Li₄Be¹⁵⁺ as a bow tie: a lower bound from the local energy of a combination of Slater functions

An electron moves around these fixed nuclei, with positions (x, y, z) in bohr:
  1: charge 4 at (0, 0, 0)
  2: charge 3 at (0.313, 0.144, 0)
  3: charge 3 at (0.313, −0.144, 0)
  4: charge 3 at (−0.313, 0.144, 0)
  5: charge 3 at (−0.313, −0.144, 0)
E is the ground-state energy. In atomic units, without the constant repulsion between the nuclei, H = −∇²/2 + V, where V is the sum over the nuclei of −(charge)/(distance from the nucleus). Write Δ for ∇².
A variational calculation with many Gaussians gives E ≈ −41.17 (computed). The task is to prove a lower bound without a basis set.

Terms that are alike share a coefficient, and are written as sums:
  Σ is over all the nuclei
  Σ_A is over nucleus 1
  Σ_B is over nuclei 2, 3, 4 and 5
  Σ_K is over the pairs (2, 3) and (4, 5), 0.29 apart
  Σ_L is over the pairs (1, 2), (1, 3), (1, 4) and (1, 5), 0.34 apart
  Σ_T is over the triples (1, 2, 3) and (1, 4, 5)
Inside a sum, a, b and d are the electron's distances from the first, second and third nucleus. So |∇a| = 1 and Δa = 2/a, and c = ∇a·∇b is the cosine of the angle between the directions to the two nuclei. Also r² = x² + y² + z².

For a positive function P, which may have cusps but no kink across a surface, the local energy of φ = P is
  W = Hφ/φ = V − ΔP/(2P).
For any state ψ, integration by parts gives ⟨ψ|H − W|ψ⟩ = ∫|∇ψ − ψ∇φ/φ|²/2 ≥ 0, so E ≥ inf W (Barta's inequality). If P is a linear combination of fixed functions, W ≥ a given bound is one linear constraint on the coefficients for each point, so the best bound comes from linear programs, and needs no integrals. Only a few constraints are active. Adding a multiple of f to P changes W at the rate ((V − W)f − Δf/2)/P. The sum of these rates, weighted by the active constraints' Lagrange multipliers, is the rate at which the best bound starts to change, so it gives the coefficient's sign. The exception is an f that outgrows P far away, as a negative coefficient would then make P negative. Limits are for ε → 0⁺. Where W diverges, the constraint is that its leading coefficient is not negative, and the rates are those of that coefficient. The rates use the printed coefficients. Multipliers and optimized values are only computed. The multipliers add up to 1, apart from those where W diverges, and negligible ones are left out. “Proved” means that P > 0 and W ≥ the bound were verified for all configurations by interval arithmetic on boxes, with 1/r as a coordinate far away, and with each pole bounded through its coefficient. Proved bounds are rounded down, and the gaps and their percentages come from the bounds and E as printed.

Far away, W tends to −k²/2 if P falls off as exp(−kr), so the bound can only approach E if k ≤ √(−2E) ≈ 9.07. Start with equal orbitals on all the nuclei, P = Σ(exp(−7.9a)). At a nucleus, W has a pole with coefficient 7.9/P minus the charge. For one nucleus of each kind:
  nucleus 1: P ≈ 1.263, coefficient 2.255
  nucleus 2: P ≈ 1.180, coefficient 3.695
No pole is negative, and E ≥ −55.9 is proved, which leaves a gap of 15 to the computed E. W is lowest at (0.16, 0, 0), 0.16 from nucleus 1, which is constraint (1).

Each new term comes from a scan of simple ones, with exponents and constants sized from the variational calculation. Every candidate in turn is added, with all the coefficients roughly optimized, and is set aside if that fails or makes them very large. One of the rest is picked by how close its bound comes to the computed E, with a penalty for a long formula. The other candidates shown are sampled afterwards, favouring those that gain, but leaving out any that beat it or nearly tie. Pairs of the candidates shown are tried too, though some may be skipped. A pair is kept only if it looks clearly better than those tried that include the term picked and have no tiny coefficient. The search also tries dropping a term that it added earlier. These tries are reported only when they are adopted.

Round 1. About 70 candidates are tried for a term βf, including these:
  f = Σ_A(a exp(−15a)), Δf = Σ_A((2/a − 60 + 225a) exp(−15a)).
  f = Σ_B(a² exp(−15a)), Δf = Σ_B((6 − 90a + 225a²) exp(−15a)).
  f = Σ_K(ab exp(−7.5a − 7.5b)), Δf = Σ_K((2a/b + 2b/a − 15a(2 + c) − 15b(2 + c) + 2c + 112.5ab(1 + c)) exp(−7.5a − 7.5b)).
  f = Σ_K((a − b) exp(−7.9a) + (b − a) exp(−7.9b)), Δf = Σ_K((2/a − 15.8(a − b)/a − 2/b + 15.8(c − 1) + 62.41(a − b)) exp(−7.9a) + (−2/a + 2/b − 15.8(b − a)/b + 15.8(c − 1) + 62.41(b − a)) exp(−7.9b)).
  f = Σ_K(ab exp(−10a − 10b)), Δf = Σ_K((2a/b + 2b/a − 20a(2 + c) − 20b(2 + c) + 2c + 200ab(1 + c)) exp(−10a − 10b)).
  f = Σ_L(exp(−3.95a − 3.95b)), Δf = Σ_L((−7.9/a − 7.9/b + 31.205(1 + c)) exp(−3.95a − 3.95b)).
With all the coefficients optimized again:
  f | rate at (1) | best β | bound
  Σ_A(a exp(−15a)) | 0.54 | 2.8 | −54.8
  Σ_B(a² exp(−15a)) | 0.11 | 44 | −53.9
  Σ_K(ab exp(−7.5a − 7.5b)) | 0.075 | 61 | −53.0
  Σ_K((a − b) exp(−7.9a) + (b − a) exp(−7.9b)) | 4.1 | 1.8 | −50.8
  Σ_K(ab exp(−10a − 10b)) | 0.030 | 140 | −53.8
  Σ_L(exp(−3.95a − 3.95b)) | 18 | 5.7 | −44.9
Keep Σ_L(exp(−3.95a − 3.95b)), so that P = Σ(exp(−7.9a)) + β Σ_L(exp(−3.95a − 3.95b)).
With β = 6, E ≥ −45 is proved, which leaves a gap of 3.8.
At the optimum, the active constraints are:
  (1) (0, 0, 0.21), 0.21 from nucleus 1: multiplier 0.57
  (2) (0.38, 0, 0), 0.16 from nuclei 2 and 3: multiplier 0.43

Round 2. About 70 candidates are tried for a term γf, including these:
  f = Σ_B(exp(−7.9a)), Δf = Σ_B((62.41 − 15.8/a) exp(−7.9a)).
  f = Σ_T((a + b + d) exp(−2.7a − 2.7b − 2.7d)).
  f = Σ_A(a exp(−20a)), Δf = Σ_A((2/a − 80 + 400a) exp(−20a)).
  f = Σ_L(exp(−7.5a − 7.5b)), Δf = Σ_L((−15/a − 15/b + 112.5(1 + c)) exp(−7.5a − 7.5b)).
With all the coefficients optimized again:
  f | rates at (1), (2) | weighted sum | best γ | bound
  Σ_B(exp(−7.9a)) | −1.0, 1.6 | 0.12 | 1.7 | −44.9
  Σ_T((a + b + d) exp(−2.7a − 2.7b − 2.7d)) | 0.33, 0.28 | 0.31 | 2.0 | −44.6
  Σ_A(a exp(−20a)) | −0.046, −0.0097 | −0.030 | −6.0 | −44.7
  Σ_L(exp(−7.5a − 7.5b)) | −0.57, −0.42 | −0.51 | −2.5 | −43.8
Keep Σ_L(exp(−7.5a − 7.5b)), so that P = Σ(exp(−7.9a)) + β Σ_L(exp(−3.95a − 3.95b)) + γ Σ_L(exp(−7.5a − 7.5b)).
With γ = −2 and β = 4, E ≥ −43.9 is proved, which leaves a gap of 2.7.
At the optimum, the active constraints are:
  (1) (0.31, 0, 0), 0.14 from nuclei 2 and 3: multiplier 1
  (2) (ε, 0, 0), on nucleus 1: the coefficient of 1/ε in W, multiplier 0.31

Round 3. So far k = 7.9. Try other values in P = Σ(exp(−ka)) + β Σ_L(exp(−0.5ka − 0.5kb)) + γ Σ_L(exp(−7.5a − 7.5b)), optimizing the coefficients for each:
  k = 6.5: −46.36
  k = 7.2: −44.66
  k = 7.8: −43.88
  k = 7.9: −43.78
  k = 8.5: −44.65
  k = 9: −47.11
So k stays at 7.9.

Round 4. About 70 candidates are tried for a term δf, including these:
  f = Σ_L(exp(−7.9a − 3.95b)), Δf = Σ_L((−15.8/a − 7.9/b + 15.6025(5 + 4c)) exp(−7.9a − 3.95b)).
  f = Σ_K(exp(−3.95a − 3.95b)/(a + b)), Δf = Σ_K((−7.9/(a(a + b)) − 7.9/(b(a + b)) + 31.205(1 + c)/(a + b) − 2/(a(a + b)²) − 2/(b(a + b)²) + 15.8(1 + c)/(a + b)² + 4(1 + c)/(a + b)³) exp(−3.95a − 3.95b)).
  f = Σ_B(a² exp(−20a)), Δf = Σ_B((6 − 120a + 400a²) exp(−20a)).
  f = Σ_L((b − a) exp(−7.9b)), Δf = Σ_L((−2/a + 2/b − 15.8(b − a)/b + 15.8(c − 1) + 62.41(b − a)) exp(−7.9b)).
  f = Σ_K(b² exp(−7.9a) + a² exp(−7.9b)), Δf = Σ_K((6 − 15.8b²/a + 62.41b² − 31.6bc) exp(−7.9a) + (6 − 15.8a²/b + 62.41a² − 31.6ac) exp(−7.9b)). It outgrows P far away, so δ ≥ 0.
  f = Σ_L(exp(−7.9b)/(0.2 + a)), Δf = Σ_L((−15.8/(b(0.2 + a)) + 62.41/(0.2 + a) − 2/(a(0.2 + a)²) + 15.8c/(0.2 + a)² + 2/(0.2 + a)³) exp(−7.9b)).
  f = Σ_K((a − b)² exp(−3.95a − 3.95b)), Δf = Σ_K((4(a − b)/a − 7.9(a − b)²/a − 4(a − b)/b − 7.9(a − b)²/b + 4(1 − c) + 31.205(1 + c)(a − b)²) exp(−3.95a − 3.95b)).
With all the coefficients optimized again:
  f | best δ | bound
  Σ_L(exp(−7.9a − 3.95b)) | −0.23 | −43.68
  Σ_K(exp(−3.95a − 3.95b)/(a + b)) | 0.018 | −43.33
  Σ_B(a² exp(−20a)) | 9.8 | −43.37
  Σ_L((b − a) exp(−7.9b)) | 1.2 | −42.93
  Σ_K(b² exp(−7.9a) + a² exp(−7.9b)) | no gain (meaning under about 1% of what is left to gain)
  Σ_L(exp(−7.9b)/(0.2 + a)) | 0.078 | −43.56
  Σ_K((a − b)² exp(−3.95a − 3.95b)) | −15 | −42.88
Keep Σ_K((a − b)² exp(−3.95a − 3.95b)), so that P = Σ(exp(−7.9a)) + β Σ_L(exp(−3.95a − 3.95b)) + γ Σ_L(exp(−7.5a − 7.5b)) + δ Σ_K((a − b)² exp(−3.95a − 3.95b)).
With δ = −14, γ = −2.49 and β = 4, E ≥ −42.9 is proved, which leaves a gap of 1.7.

Round 5. About 70 candidates are tried for a term ηf, including these:
  f = Σ_A(a³ exp(−7.9a)), Δf = Σ_A((12a − 63.2a² + 62.41a³) exp(−7.9a)). It outgrows P far away, so η ≥ 0.
  f = Σ_L(b² exp(−7.9a)), Δf = Σ_L((6 − 15.8b²/a + 62.41b² − 31.6bc) exp(−7.9a)). It outgrows P far away, so η ≥ 0.
  f = Σ_L((a − b) exp(−7.9a)), Δf = Σ_L((2/a − 15.8(a − b)/a − 2/b + 15.8(c − 1) + 62.41(a − b)) exp(−7.9a)).
  f = Σ_B(a exp(−7.9a)), Δf = Σ_B((2/a − 31.6 + 62.41a) exp(−7.9a)). It outgrows P far away, so η ≥ 0.
  f = Σ_L((a + b)² exp(−3.95a − 3.95b)), Δf = Σ_L((4(a + b)/a − 7.9(a + b)²/a + 4(a + b)/b − 7.9(a + b)²/b + 4(1 + c) − 31.6(1 + c)(a + b) + 31.205(1 + c)(a + b)²) exp(−3.95a − 3.95b)). It outgrows P far away, so η ≥ 0.
  f = Σ_K((a − b) exp(−7.9a) + (b − a) exp(−7.9b)).
With all the coefficients optimized again:
  f | best η | bound
  Σ_A(a³ exp(−7.9a)) | no gain
  Σ_L(b² exp(−7.9a)) | 1.2 | −42.32
  Σ_L((a − b) exp(−7.9a)) | −0.30 | −42.45
  Σ_B(a exp(−7.9a)) | no gain
  Σ_L((a + b)² exp(−3.95a − 3.95b)) | no gain
  Σ_K((a − b) exp(−7.9a) + (b − a) exp(−7.9b)) | −0.91 | −42.85
Keep Σ_L(b² exp(−7.9a)), so that P = Σ(exp(−7.9a)) + β Σ_L(exp(−3.95a − 3.95b)) + γ Σ_L(exp(−7.5a − 7.5b)) + δ Σ_K((a − b)² exp(−3.95a − 3.95b)) + η Σ_L(b² exp(−7.9a)).
With η = 1.2, δ = −7, γ = −4.3 and β = 7.3, E ≥ −42.34 is proved, which leaves a gap of 1.2.
At the optimum, the active constraints are:
  (1) (0, 0, 0.22), 0.22 from nucleus 1: multiplier 0.74
  (2) (0.26, 0.09, 0), 0.076 from nucleus 2: multiplier 0.21
  (3) (0.05, 0, 0), 0.050 from nucleus 1: multiplier 0.05

Round 6. About 70 candidates are tried for a term ζf, including these:
  f = Σ_K(b² exp(−7.9a) + a² exp(−7.9b)).
  f = Σ_L(exp(−7.9b)/(1 + a)), Δf = Σ_L((−15.8/(b(1 + a)) + 62.41/(1 + a) − 2/(a(1 + a)²) + 15.8c/(1 + a)² + 2/(1 + a)³) exp(−7.9b)).
  f = Σ_K(ab exp(−3.95a − 3.95b)), Δf = Σ_K((2a/b + 2b/a − 7.9a(2 + c) − 7.9b(2 + c) + 2c + 31.205ab(1 + c)) exp(−3.95a − 3.95b)).
  f = exp(−7.9√(0.05 + r²)), Δf = (62.41r²/(0.05 + r²) + 7.9r²/((0.05 + r²)√(0.05 + r²)) − 23.7/√(0.05 + r²)) exp(−7.9√(0.05 + r²)).
  f = Σ_L(exp(−7.9b)/(0.2 + a)).
  f = Σ_K(exp(−7.9b)/(0.2 + a) + exp(−7.9a)/(0.2 + b)), Δf = Σ_K((−15.8/(a(0.2 + b)) + 62.41/(0.2 + b) − 2/(b(0.2 + b)²) + 15.8c/(0.2 + b)² + 2/(0.2 + b)³) exp(−7.9a) + (−15.8/(b(0.2 + a)) + 62.41/(0.2 + a) − 2/(a(0.2 + a)²) + 15.8c/(0.2 + a)² + 2/(0.2 + a)³) exp(−7.9b)).
  f = Σ_K((a + b)² exp(−3.95a − 3.95b)), Δf = Σ_K((4(a + b)/a − 7.9(a + b)²/a + 4(a + b)/b − 7.9(a + b)²/b + 4(1 + c) − 31.6(1 + c)(a + b) + 31.205(1 + c)(a + b)²) exp(−3.95a − 3.95b)).
With all the coefficients optimized again:
  f | rates at (1), (2), (3) | weighted sum | best ζ | bound
  Σ_K(b² exp(−7.9a) + a² exp(−7.9b)) | −0.057, −0.64, −0.37 | −0.20 | −0.22 | −42.28
  Σ_L(exp(−7.9b)/(1 + a)) | −0.82, 4.2, −2.4 | 0.16 | 0.27 | −42.30
  Σ_K(ab exp(−3.95a − 3.95b)) | 0.020, −0.17, −0.14 | −0.028 | −0.42 | −42.31
  exp(−7.9√(0.05 + r²)) | 0.34, −0.43, −0.58 | 0.13 | 3.9 | −41.87
  Σ_L(exp(−7.9b)/(0.2 + a)) | −3.0, 14, −1.2 | 0.66 | 0.15 | −42.27
  Σ_K(exp(−7.9b)/(0.2 + a) + exp(−7.9a)/(0.2 + b)) | −2.4, 20, −6.9 | 2.1 | 0.28 | −42.15
  Σ_K((a + b)² exp(−3.95a − 3.95b)) | 0.066, −0.65, −0.58 | −0.12 | −0.11 | −42.31
Keep exp(−7.9√(0.05 + r²)), so that P = Σ(exp(−7.9a)) + β Σ_L(exp(−3.95a − 3.95b)) + γ Σ_L(exp(−7.5a − 7.5b)) + δ Σ_K((a − b)² exp(−3.95a − 3.95b)) + η Σ_L(b² exp(−7.9a)) + ζ exp(−7.9√(0.05 + r²)).
With ζ = 4, η = 1.2, δ = −9, γ = −1.8 and β = 5.1, E ≥ −41.89 is proved, which leaves a gap of 0.72.

In all, P = Σ(exp(−7.9a)) + 5.1 Σ_L(exp(−3.95a − 3.95b)) − 1.8 Σ_L(exp(−7.5a − 7.5b)) − 9 Σ_K((a − b)² exp(−3.95a − 3.95b)) + 1.2 Σ_L(b² exp(−7.9a)) + 4 exp(−7.9√(0.05 + r²))
gives E ≥ −41.89. The gap is 1.7% of the binding energy, −E.